Ranking nine arrangements of LiHe₃⁷⁺ at R = 1 bohr

Two electrons (three for doublets and quartets) move in the continuum around fixed charges Z = 3, 2, 2 and 2. In atomic units Ĥ is the sum of h = −∇²/2 − ΣZ/r for each electron and the Coulomb energies among the electrons and among the centres. With R = 1, the shapes are:
(a) He(1), Li, He(2) and He(3) lie on a line in that order, with spacing R (C∞v)
(b) Li, He(1), He(2) and He(3) lie on a line in that order, with spacing R (C∞v)
(c) He(1), Li, He(2) and He(3) lie on a line in that order, with spacings R, 2R/3 and R (C∞v)
(d) Li, He(1), He(2) and He(3) lie on a line in that order, with spacings R, 2R/3 and R (C∞v)
(e) He(1), Li, He(2) and He(3) lie on a line in that order, with spacings R, 3R/2 and R (C∞v)
(f) Li, He(1), He(2) and He(3) lie on a line in that order, with spacings R, 3R/2 and R (C∞v)
(g) He(1), Li, He(2) and He(3) lie on a line in that order, with spacings R, 2R and R (C∞v)
(h) Li, He(1), He(2) and He(3) lie on a line in that order, with spacings R, 2R and R (C∞v)
(i) He(1), He(2) and He(3) form an equilateral triangle, at a distance R from Li at its centre (D3h)
How are their lowest singlets, triplets, doublets and quartets ordered?

Bounds are rounded outwards (lower ones down, upper ones up). Widths come from the printed bounds.

Each shape's own Coulomb energy, and certified bounds on its lowest one-electron levels, are:

shape | centres' energy | lower bounds on the levels of h
(a) | 4/1 + 2·6/1 + 4/2 + 6/2 + 4/3 ≈ 22.333 | 1σ −9.605, 2σ −7.395, 3σ −5.995
(b) | 2·4/1 + 6/1 + 4/2 + 6/2 + 6/3 = 21 | 1σ −8.622, 2σ −7.547, 3σ −6.243
(c) | 6/0.6667 + 4/1 + 6/1 + 4/1.6667 + 6/1.6667 + 4/2.6667 ≈ 26.50 | 1σ −10.867, 2σ −7.653, 3σ −6.277
(d) | 4/0.6667 + 4/1 + 6/1 + 4/1.6667 + 6/1.6667 + 6/2.6667 ≈ 24.250 | 1σ −9.371, 2σ −8.185, 3σ −6.378
(e) | 4/1 + 6/1 + 6/1.5 + 4/2.5 + 6/2.5 + 4/3.5 ≈ 19.143 | 1σ −8.699, 2σ −6.789, 3σ −5.677
(f) | 4/1 + 6/1 + 4/1.5 + 4/2.5 + 6/2.5 + 6/3.5 ≈ 18.381 | 1σ −8.154, 2σ −6.684, 3σ −5.989
(g) | 4/1 + 6/1 + 6/2 + 4/3 + 6/3 + 4/4 ≈ 17.333 | 1σ −8.254, 2σ −6.299, 3σ −5.429
(h) | 4/1 + 6/1 + 4/2 + 4/3 + 6/3 + 6/4 ≈ 16.833 | 1σ −7.899, 2σ −6.172, 3σ −5.682
(i) | 3·6/1 + 3·4/1.732 ≈ 24.928 | 1a₁′ −10.535, 1e′ −7.012, 2a₁′ −6.001

The electrons' repulsion is positive, so filling those levels gives a lower bound, called bare. Bazley's bound restores part of the repulsion, by the Cauchy–Schwarz inequality 1/r₁₂ ≥ (Q r₁₂ Q)⁻¹ on a set Q of orbital pairs. Correlated Gaussians give the upper bound. If that lies below Bazley's bound ρ on the next level of the same symmetry (or a later one, if several are treated together), their residual, weighted by the inverse kinetic energy, gives a third lower bound (Temple and Lehmann). The lowest singlet has no node and so is totally symmetric, while for other spins the lower bounds are taken over every symmetry and Gaussians are tried in the likeliest. The leading configurations' weights are uncertified. Energies below include the centres' own, unrounded. Each enclosure's width is divided by the difference between the table's highest and lowest upper bounds, and braces group overlapping enclosures.

singlet | lowest found | bare | Bazley | best enclosure | width
(a) | ¹Σ⁺ (1σ)² 95% | 3.123 | 4.639 | [4.756721, 4.756986] | 0.0063%
(b) | ¹Σ⁺ (1σ)² 86% | 3.756 | 4.939 | [5.001465, 5.002366] | 0.021%
(c) | ¹Σ⁺ (1σ)² 98% | 4.766 | 6.431 | [6.558505, 6.558624] | 0.0028%
(d) | ¹Σ⁺ (1σ)² 95% | 5.508 | 6.697 | [6.750733, 6.751346] | 0.014%
(e) | ¹Σ⁺ (1σ)² 94% | 1.744 | 3.274 | [3.416053, 3.416496] | 0.010%
(f) | ¹Σ⁺ (1σ)² 89% | 2.072 | 3.456 | [3.553605, 3.554509] | 0.021%
(g) | ¹Σ⁺ (1σ)² 96% | 0.825 | 2.352 | [2.522305, 2.522530] | 0.0053%
(h) | ¹Σ⁺ (1σ)² 95% | 1.035 | 2.478 | [2.592753, 2.593073] | 0.0076%
(i) | ¹A₁′ (1a₁′)² 97% | 3.858 | 5.475 | [5.5981312, 5.5981696] | 0.00091%

So (g) < (h) < (e) < (f) < (a) < (b) < (i) < (c) < (d), with (g) the lowest of these by at least 0.070223. Of 36 comparisons with the upper bounds, the bare bounds settle 21, Bazley's 35 and the best 36. Without the centres' energy the order is (c) < (i) < (a) < (d) < (b) < (e) < (f) < (g) < (h).

triplet | lowest found | bare | Bazley | best enclosure | width
(a) | ³Σ⁺ 1σ 2σ 98% | 5.333 | 6.111 | [6.129741, 6.130264] | 0.0090%
(b) | ³Σ⁺ 1σ 2σ 98% | 4.831 | 5.466 | [5.487583, 5.488052] | 0.0081%
(c) | ³Σ⁺ 1σ 2σ 99% | 7.980 | 8.904 | [8.920979, 8.921748] | 0.013%
(d) | ³Σ⁺ 1σ 2σ 99% | 6.694 | 7.441 | [7.456981, 7.457296] | 0.0054%
(e) | ³Σ⁺ 1σ 2σ 99% | 3.654 | 4.226 | [4.241395, 4.241772] | 0.0065%
(f) | ³Σ⁺ 1σ 2σ 96% | 3.542 | 4.003 | [4.017456, 4.018134] | 0.012%
(g) | ³Σ⁺ 1σ 2σ over 99% | 2.780 | 3.207 | [3.227005, 3.227336] | 0.0057%
(h) | ³Σ⁺ 1σ 2σ 98% | 2.762 | 3.100 | [3.107738, 3.108216] | 0.0082%
(i) | ³E′ 1a₁′ 1e′ over 99% | 7.381 | 8.282 | [8.303649, 8.303985] | 0.0058%

So (h) < (g) < (f) < (e) < (b) < (a) < (d) < (i) < (c), with (h) the lowest of these by at least 0.118789. Of 36 comparisons with the upper bounds, the bare bounds settle 31, Bazley's 36 and the best 36. Without the centres' energy the order is (c) < (d) < (i) < (a) < (b) < (e) < (f) < (g) < (h).

doublet | lowest found | bare | Bazley | best enclosure | width
(a) | ²Σ⁺ | −4.272 | −1.115 | [−1.0184, −0.9457] | 5.1%
(b) | ²Σ⁺ | −3.791 | −1.092 | [−1.092, −0.966] | 8.9%
(d) | ²Σ⁺ | −2.677 | 0.332 | [0.346, 0.453] | 7.5%

No doublet was sought for (c), (e), (f), (g), (h) or (i). For the others {(b), (a)} < (d). Of 3 comparisons with the upper bounds, the bare bounds settle 0, Bazley's 2 and the best 2. Without the centres' energy the order is (d) < (a) < (b).

quartet | lowest found | bare | Bazley | best enclosure | width
(a) | ⁴Σ⁺ | −0.662 | 1.445 | [1.4536, 1.5059] | 2.8%
(b) | ⁴Σ⁺ | −1.412 | 0.558 | [0.5811, 0.6077] | 1.4%
(d) | ⁴Σ⁺ | 0.316 | 2.427 | [2.4560, 2.4757] | 1.1%

No quartet was sought for (c), (e), (f), (g), (h) or (i). For the others (b) < (a) < (d), with (b) the lowest of these by at least 0.8459. Of 3 comparisons with the upper bounds, the bare bounds settle 0, Bazley's 3 and the best 3. Without the centres' energy the order is (d) < (a) < (b).